A lower bound worked in full for BNC, (4e, 4o)

The model geometry is linear, with these bond lengths in Å: B–N 1.42; C–N 1.19. H is the Coulomb Hamiltonian of 4 electrons in the 4 natural orbitals of a ¹A₁ CASSCF/cc-pVDZ solution, with 7 inner orbitals (6 a₁, 1 b₂) kept full.

Orbitals (C2v labels; main atomic weights):
1 (a₁): σ on C; C 2s 65%, C 2p 34%
2 (b₁): π(C–N); N 2p 65%, C 2p 29%
3 (b₁): π*(C–N); C 2p 69%, N 2p 29%
4 (b₂): π*(C–N); C 2p 71%, N 2p 17%, non-valence 10%

With E_pq = Σ_σ a†_pσ a_qσ, and leaving out the constant energy of the nuclei and inner orbitals, H = Σ h_pq E_pq + ½ Σ (pq|rs)(E_pq E_rs − δ_qr E_ps). The integrals below, rounded to whole millihartrees (mEh), define this finite model, whose lower bounds say nothing about the continuum. Those not related to them by permutation symmetry are zero.
h₁₁ = −1924, h₂₂ = −1800, h₃₃ = −1537, h₄₄ = −1523, h₂₃ = −100
(11|11) = 646, (22|22) = 534, (33|33) = 550, (44|44) = 588, (11|22) = 363, (11|33) = 486, (11|44) = 578, (22|33) = 500, (22|44) = 398, (33|44) = 486
(12|12) = 20, (13|13) = 70, (14|14) = 114, (23|23) = 137, (24|24) = 8, (34|34) = 21
(11|23) = 111, (12|13) = 35, (22|23) = −75, (23|33) = 6, (23|44) = 72, (24|34) = 7

Enclose its lowest singlet energy E by a trial state and a certificate short enough to check.

Energy bounds are rounded outwards (lower ones down, upper ones up), and floors on eigenvalues and the certificate's constant are rounded down. Gaps come from the printed energies.

The determinant Φ with occupations |2200⟩ has E₀ = 2h₁₁ + 2h₂₂ + (11|11) + (22|22) + 4(11|22) − 2(12|12) = −4856. These orthogonal functions have its spin:
E₃₂²Φ/2, with coupling to Φ (23|23) = 137, lies −2h₂₂ + 2h₃₃ − (22|22) + (33|33) − 4(11|22) + 4(11|33) + 2(12|12) − 2(13|13) = 934 above it
E₄₁²Φ/2, with coupling to Φ (14|14) = 114, lies −2h₁₁ + 2h₄₄ − (11|11) + (44|44) − 4(11|22) + 4(22|44) + 2(12|12) − 2(24|24) = 908 above it
E₃₁²Φ/2, with coupling to Φ (13|13) = 70
E₃₁²E₄₂²Φ/4, with coupling to Φ 0
On Φ and these, H − E₀ has the lower triangle [0; 137, 934; 114, 0, 908; 70, 20, 21, 992; 0, 114, 137, 8, 1776]. The coefficients 1, −0.14, −0.12, −0.06, 0.02 give E ≤ −4856 − 39.1336/1.038 ≤ −4893.70. Full CI, which is numerically exact, gives E ≤ −4893.777, so the correlation energy E₀ − E is 37.777 mEh.

On 4 electrons, H is a sum over pairs of K = (h + h′)/3 + v, where h and h′ act on the pair's two electrons and v is their repulsion. A singlet has on average 3 singlet and 3 triplet pairs. Each costs at least K's lowest eigenvalue for its spin (the D condition). The normalized pair 11 has 2×(−1924)/3 + 646 = −636.7, and 12 has (−1924 − 1800)/3 + 363 ± 20. Here are K's blocks, as rounded lower triangles, each with a floor on its eigenvalues that was proved by exact elimination.
Singlet 11, 22, 23, 33, 44: [−636.7; 20.0, −666.0; 49.5, −153.2, −475.3; 70.0, 137.0, −38.7, −474.7; 114.0, 8.0, 9.9, 21.0, −427.3] ≥ −788.3
Singlet 12, 13: [−858.3; 112.7, −597.7] ≥ −900.3
Singlet 14: −457.0
Singlet 24, 34: [−701.7; 45.7, −513.0] ≥ −712.2
Triplet 12, 13: [−898.3; 42.7, −737.7] ≥ −909.0
Triplet 14: −685.0
Triplet 23: at least −749.4
Triplet 24, 34: [−717.7; 31.7, −555.0] ≥ −723.7
So E ≥ −3×900.3 − 3×909.0 = −5427.9, a gap of 1414% of the correlation energy.

Holes give the Q condition. The full shell has the Fock elements F₁₁ = −1924 + 646 + 2×363 − 20 + 2×486 − 70 + 2×578 − 114 = 1372, F₂₂ = −1800 + 534 + 2×363 − 20 + 2×500 − 137 + 2×398 − 8 = 1091, F₃₃ = −1537 + 550 + 2×486 − 70 + 2×500 − 137 + 2×486 − 21 = 1729, F₄₄ = −1523 + 588 + 2×578 − 114 + 2×398 − 8 + 2×486 − 21 = 1846 and F₂₃ = 155, and the energy tr(h + F) = −746. Its 4 holes have −F for h and the same repulsion, and form 3 singlet and 3 triplet pairs.
Singlet 11, 22, 23, 33, 44: [−268.7; 20.0, −193.3; 49.5, −179.1, −303.0; 70.0, 137.0, −64.6, −602.7; 114.0, 8.0, 9.9, 21.0, −642.7] ≥ −674.8
Singlet 12, 13: [−438.0; 94.3, −477.7] ≥ −554.3
Singlet 14: at least −380.7
Singlet 24, 34: [−573.0; 27.3, −684.7] ≥ −691.1
Triplet 12, 13: [−478.0; 24.3, −617.7] ≥ −621.9
Triplet 14: at least −608.7
Triplet 23: −577.0
Triplet 24, 34: [−589.0; 13.3, −726.7] ≥ −728.0
So E ≥ −746 − 3×691.1 − 3×728.0 = −5003.3, a gap of 290%.

Subtracting squares first does better. Let γ_pq = ⟨E_pq⟩ and Γ_pq,rs = Σ_στ ⟨a†_pσ a†_qτ a_sτ a_rσ⟩ = Γ_qp,sr = Γ_rs,pq in a real state, so that ⟨H⟩ = Σ h_pq γ_pq + ½ Σ (pr|qs) Γ_pq,rs. ‖B‖² is ⟨B†B⟩ summed over any spin components, P†_pq = a†_p↑a†_q↓ + a†_q↑a†_p↓ (one term if p = q), and σ_pq = a†_p σ a_q with Pauli's matrices.
s₁ = ‖P†₁₁ + 0.14P†₄₄ + 0.08P†₂₃ + 0.07P†₃₃‖² = 1.0373 − γ₁₁ − 0.0064γ₂₂ − 0.0113γ₃₃ − 0.0196γ₄₄ − 0.0112γ₂₃ + 0.5Γ₁₁,₁₁ + 0.0064Γ₂₃,₂₃ + 0.0064Γ₂₃,₃₂ + 0.00245Γ₃₃,₃₃ + 0.0098Γ₄₄,₄₄ + 0.16Γ₁₁,₂₃ + 0.07Γ₁₁,₃₃ + 0.14Γ₁₁,₄₄ + 0.0112Γ₂₃,₃₃ + 0.0224Γ₂₃,₄₄ + 0.0098Γ₃₃,₄₄
s₂ = ‖P†₂₃ − 0.92P†₂₂ − 0.14P†₃₃‖² = 2.866 − 1.8464γ₂₂ − 1.0196γ₃₃ + 2.12γ₂₃ + 0.4232Γ₂₂,₂₂ + Γ₂₃,₂₃ + Γ₂₃,₃₂ + 0.0098Γ₃₃,₃₃ − 1.84Γ₂₂,₂₃ + 0.1288Γ₂₂,₃₃ − 0.28Γ₂₃,₃₃
s₃ = ‖σ₁₁ + 0.28σ₃₃‖² = 3γ₁₁ + 0.2352γ₃₃ − 3Γ₁₁,₁₁ − 0.56Γ₁₃,₁₃ − 1.12Γ₁₃,₃₁ − 0.2352Γ₃₃,₃₃
s₄ = ‖σ₂₃ − 0.42σ₁₁ − 0.14σ₃₂‖² = 0.5292γ₁₁ + 0.0588γ₂₂ + 3γ₃₃ − 0.5292Γ₁₁,₁₁ − 2.0392Γ₂₃,₂₃ − 1.0196Γ₂₃,₃₂ + 0.7224Γ₁₂,₁₃ + 1.4448Γ₁₂,₃₁ + 0.84Γ₂₂,₃₃
s₅ = ‖P†₁₁ + 0.16P†₂₂ + 0.15P†₄₄ + 0.09P†₃₃‖² = 1.0562 − γ₁₁ − 0.0256γ₂₂ − 0.0081γ₃₃ − 0.0225γ₄₄ + 0.5Γ₁₁,₁₁ + 0.0128Γ₂₂,₂₂ + 0.00405Γ₃₃,₃₃ + 0.01125Γ₄₄,₄₄ + 0.16Γ₁₁,₂₂ + 0.09Γ₁₁,₃₃ + 0.15Γ₁₁,₄₄ + 0.0144Γ₂₂,₃₃ + 0.024Γ₂₂,₄₄ + 0.0135Γ₃₃,₄₄
s₆ = ‖σ₃₃ − 0.28σ₁₁‖² = 0.2352γ₁₁ + 3γ₃₃ − 0.2352Γ₁₁,₁₁ + 0.56Γ₁₃,₁₃ + 1.12Γ₁₃,₃₁ − 3Γ₃₃,₃₃
s₇ = ‖σ₁₁ + 0.41σ₂₃ − 0.06σ₃₂‖² = 3γ₁₁ + 0.0108γ₂₂ + 0.5043γ₃₃ − 3Γ₁₁,₁₁ − 0.3434Γ₂₃,₂₃ − 0.1717Γ₂₃,₃₂ − 0.7Γ₁₂,₁₃ − 1.4Γ₁₂,₃₁ + 0.1476Γ₂₂,₃₃
s₈ = ‖P†₂₂ − 0.17P†₁₁ + 0.13P†₃₃‖² = 1.0458 − 0.0289γ₁₁ − γ₂₂ − 0.0169γ₃₃ + 0.01445Γ₁₁,₁₁ + 0.5Γ₂₂,₂₂ + 0.00845Γ₃₃,₃₃ − 0.17Γ₁₁,₂₂ − 0.0221Γ₁₁,₃₃ + 0.13Γ₂₂,₃₃

In ⟨H⟩ − 505s₁ − 173s₂ − 16.9s₃ − 72.3s₄ − 100s₅ − 61.1s₆ − 24.6s₇ − s₈, these coefficients change:
constant: −1.0373×505 − 2.866×173 − 1.0562×100 − 1.0458×1 ≥ −1126.33
γ₁₁: −1924 + 505 − 3×16.9 − 0.5292×72.3 + 100 − 0.2352×61.1 − 3×24.6 + 0.0289×1 ≈ −1496.1
γ₂₂: −1800 + 0.0064×505 + 1.8464×173 − 0.0588×72.3 + 0.0256×100 − 0.0108×24.6 + 1 ≈ −1478.3
γ₃₃: −1537 + 0.0113×505 + 1.0196×173 − 0.2352×16.9 − 3×72.3 + 0.0081×100 − 3×61.1 − 0.5043×24.6 + 0.0169×1 ≈ −1770.66
γ₄₄: −1523 + 0.0196×505 + 0.0225×100 ≈ −1510.85
γ₂₃: −200 + 0.0112×505 − 2.12×173 ≈ −561.1
Γ₁₁,₁₁: 323 − 0.5×505 + 3×16.9 + 0.5292×72.3 − 0.5×100 + 0.2352×61.1 + 3×24.6 − 0.01445×1 ≈ 197.62
Γ₁₃,₁₃: 486 + 0.56×16.9 − 0.56×61.1 ≈ 461.25
Γ₁₃,₃₁: 70 + 1.12×16.9 − 1.12×61.1 ≈ 20.5
Γ₂₂,₂₂: 267 − 0.4232×173 − 0.0128×100 − 0.5×1 ≈ 192.01
Γ₂₃,₂₃: 500 − 0.0064×505 − 173 + 2.0392×72.3 + 0.3434×24.6 ≈ 479.65
Γ₂₃,₃₂: 137 − 0.0064×505 − 173 + 1.0196×72.3 + 0.1717×24.6 ≈ 38.71
Γ₃₃,₃₃: 275 − 0.00245×505 − 0.0098×173 + 0.2352×16.9 − 0.00405×100 + 3×61.1 − 0.00845×1 ≈ 458.93
Γ₄₄,₄₄: 294 − 0.0098×505 − 0.01125×100 ≈ 287.93
Γ₁₁,₂₂: 20 − 0.16×100 + 0.17×1 = 4.17
Γ₁₁,₂₃: 70 − 0.16×505 = −10.8
Γ₁₁,₃₃: 70 − 0.07×505 − 0.09×100 + 0.0221×1 ≈ 25.67
Γ₁₁,₄₄: 114 − 0.14×505 − 0.15×100 = 28.3
Γ₁₂,₁₃: 222 − 0.7224×72.3 + 0.7×24.6 ≈ 186.99
Γ₁₂,₃₁: 70 − 1.4448×72.3 + 1.4×24.6 ≈ −0.02
Γ₂₂,₂₃: −150 + 1.84×173 = 168.32
Γ₂₂,₃₃: 137 − 0.1288×173 − 0.84×72.3 − 0.0144×100 − 0.1476×24.6 − 0.13×1 ≈ 48.78
Γ₂₂,₄₄: 8 − 0.024×100 = 5.6
Γ₂₃,₃₃: 12 − 0.0112×505 + 0.28×173 ≈ 54.78
Γ₂₃,₄₄: 14 − 0.0224×505 ≈ 2.69
Γ₃₃,₄₄: 21 − 0.0098×505 − 0.0135×100 ≈ 14.7
Sharing each, unrounded, among its equal moments gives new integrals, and a new K.
Singlet 11, 22, 23, 33, 44: [−602.17; 4.17, −601.52; −7.64, −13.23, −564.63; 25.67, 48.78, −93.52, −262.58; 28.30, 5.60, 1.90, 14.70, −431.38] ≥ −608.48
Singlet 12, 13: [−608.47; −0.03, −607.18] ≥ −608.48
Singlet 14: at least −310.32
Singlet 24, 34: [−590.38; −14.52, −586.84] ≥ −603.24
Triplet 12, 13: [−648.47; −0.01, −648.17] ≥ −648.48
Triplet 14: at least −538.32
Triplet 23: at least −642.05
Triplet 24, 34: [−606.38; −28.52, −628.84] ≥ −648.27
So E ≥ −1126.33 − 3×608.48 − 3×648.48 = −4897.21, a gap of 9.1%, and with the short trial state −4897.21 ≤ E ≤ −4893.70.

What each square buys, with the weights optimized afresh each time:
square | E ≥ with those up to it | E ≥ with all but it
s₁ | −5099 | −4947.6
s₂ | −5046.9 | −5084.7
s₃ | −4965.3 | −4897.7
s₄ | −4934.6 | −4958.4
s₅ | −4928.7 | −4928.5
s₆ | −4904.7 | −4926.7
s₇ | −4897.2 | −4904.7
s₈ | −4897.1 | −4897.2

A semidefinite program over all squares of aa, a†a† and a†a (DQG) certifies −4894.772 (a gap of 2.6%, in 0.04 s). Adding T1 and T2′, the sums of two squares of cubic operators whose three-electron terms cancel, gives −4893.778 (exact but for rounding).